A rational local energy for a sum of exponentials

(a) A particle in three dimensions has H = −∇² + V with V = −12e^(−r) + 6e^(−3r) (ħ²/2m = 1). E₀ is its lowest energy. Bound E₀ by Barta's inequality, with a polynomial factor in the positive function, and by a trial state.
(b) As in (a), with V = −36e^(−r) + 6e^(−3r).

Bounds are rounded outwards (lower ones down, upper ones up). Gaps and percentages come from the rounded numbers as printed.

(a) The ground state has no node, so work among s states. On u = rψ, with u(0) = 0, H acts as −u″ + Vu. Put z = 1 − e^(−r) ∈ (0, 1), so that z′ = 1 − z and V = −6 − 6z + 18z² − 6z³.

If u > 0 and U = Hu/u, the energy of any gu is ∫u²(g′² + Ug²), so E₀ ≥ inf U.

Take u = φ = z e^(−r). Then
  u′/φ = 1/z − 2
  u″/φ = 4 − 3/z
  U = 3/z − 10 − 6z + 18z² − 6z³
  z(U + 55/16) = 3 − 105z/16 − 6z² + 18z³ − 6z⁴ = (z − 7/12)²[z(11 − 6z) + 766/87] + (49/696)(z − 5/21)² ≥ 0
so E₀ ≥ −55/16 > −3.44.

Take u = (1 + 3z/2)φ with φ = z e^(−r). Then
  u′/φ = 1/z + 1 − 9z/2
  u″/φ = 27z/2 − 11
  U = (5 − 57z/2 + 9z² + 21z³ − 9z⁴)/(1 + 3z/2)
  (2 + 3z)(U + 35/12) = 95/6 − 193z/4 + 18z² + 42z³ − 18z⁴ = 18z(z − 2/3)²(1 − z) + 50(z − 9/16)² + 5/384 ≥ 0
so E₀ ≥ −35/12 > −2.92.

Upper bound, from the last function. Averaging over the normalized φ², ⟨zⁿ⁺¹⟩/⟨zⁿ⟩ = (n + 3)/(n + 5), so ⟨1/z²⟩ = 6, ⟨1/z⟩ = 2, ⟨z⟩ = 3/5, ⟨z²⟩ = 2/5, ⟨z³⟩ = 2/7, ⟨z⁴⟩ = 3/14 and ⟨z⁵⟩ = 1/6. Then
  norm = ⟨1 + 3z + 9z²/4⟩ = 1 + 9/5 + 9/10 = 37/10
  kinetic = ⟨1/z² + 2/z − 8 − 9z + 81z²/4⟩ = 6 + 4 − 8 − 27/5 + 81/10 = 47/10
  potential = ⟨−6 − 24z − 27z²/2 + 69z³/2 + 45z⁴/2 − 27z⁵/2⟩ = −6 − 72/5 − 27/5 + 69/7 + 135/28 − 9/4 = −468/35
and E₀ ≤ (47/10 − 468/35)/(37/10) = −607/259 < −2.34.

So −2.92 ≤ E₀ ≤ −2.34, a gap of 24% of the binding energy. Numerically (uncertified) E₀ ≈ −2.401. On the same scale the lower bounds −3.44 and −2.92 miss it by 43% and 22%, and the upper by 2.5%.

(b) Put z = 1 − e^(−r) ∈ (0, 1), so that z′ = 1 − z and V = −30 + 18z + 18z² − 6z³.

Take u = φ = z e^(−2r). Then
  u′/φ = 1/z − 3
  u″/φ = 9 − 5/z
  U = 5/z − 39 + 18z + 18z² − 6z³
  z(U + 17) = 5 − 22z + 18z² + 18z³ − 6z⁴ = z(z − 1/2)²(12 − 6z) + (125/4)(z − 2/5)² + z²/4 ≥ 0
so E₀ ≥ −17.

Take u = (1 + 3z)φ with φ = z e^(−5r/2). Then
  u′/φ = 1/z + 5/2 − 27z/2
  u″/φ = 243z/4 − 143/4
  U = (23/4 − 531z/4 + 72z² + 48z³ − 18z⁴)/(1 + 3z)
  (1 + 3z)(U + 61/4) = 21 − 87z + 72z² + 48z³ − 18z⁴ = (z − 1/2)²[z(30 − 18z) + 21/2] + 96(z − 7/16)² ≥ 0
so E₀ ≥ −61/4 = −15.25.

Take u = (1 + 5z/2 + 23z²/3)φ with φ = z e^(−37r/12). Then
  u′/φ = 1/z + 11/12 + 247z/24 − 1679z²/36
  u″/φ = −13/(6z) + 2425/144 − 55363z/288 + 122567z²/432
  U = (13/(6z) − 6745/144 + 38947z/288 − 194711z²/432 + 177z³ + 123z⁴ − 46z⁵)/(1 + 5z/2 + 23z²/3)
  z(6 + 15z + 46z²)(U + 569/40) = 13 − 23483z/120 + 49189z²/48 − 737989z³/360 + 1062z⁴ + 738z⁵ − 276z⁶ = (z − 1/2)²[(z − 1/6)²[z(370 − 276z) + 1692] + 32(z − 3/10)² + 617/3600 + 163z/360] + 4(z − 1/3)² + 41/960 + 23z/160 ≥ 0
so E₀ ≥ −569/40 > −14.23.

Upper bound. The mean energy of any trial state is at least E₀. The state u = z e^(−ar) has ⟨zⁿ⁺¹⟩/⟨zⁿ⟩ = (n + 3)/(2a + n + 3), and kinetic energy a(a + 1). So ⟨H⟩ = a(a + 1) − 30 + 54/(2a + 3) + 108/((a + 2)(2a + 3)) − 180/((a + 2)(2a + 3)(2a + 5)), which has a minimum near a = 1.73, and a = 2 gives E₀ ≤ 6 − 30 + 54/7 + 27/7 − 5/7 = −92/7 < −13.14.

So −14.23 ≤ E₀ ≤ −13.14, a gap of 7.8% of the binding energy. Numerically (uncertified) E₀ ≈ −13.925. On the same scale the lower bounds −17.00, −15.25 and −14.23 miss it by 22%, 9.5% and 2.2%, and the upper by 5.6%.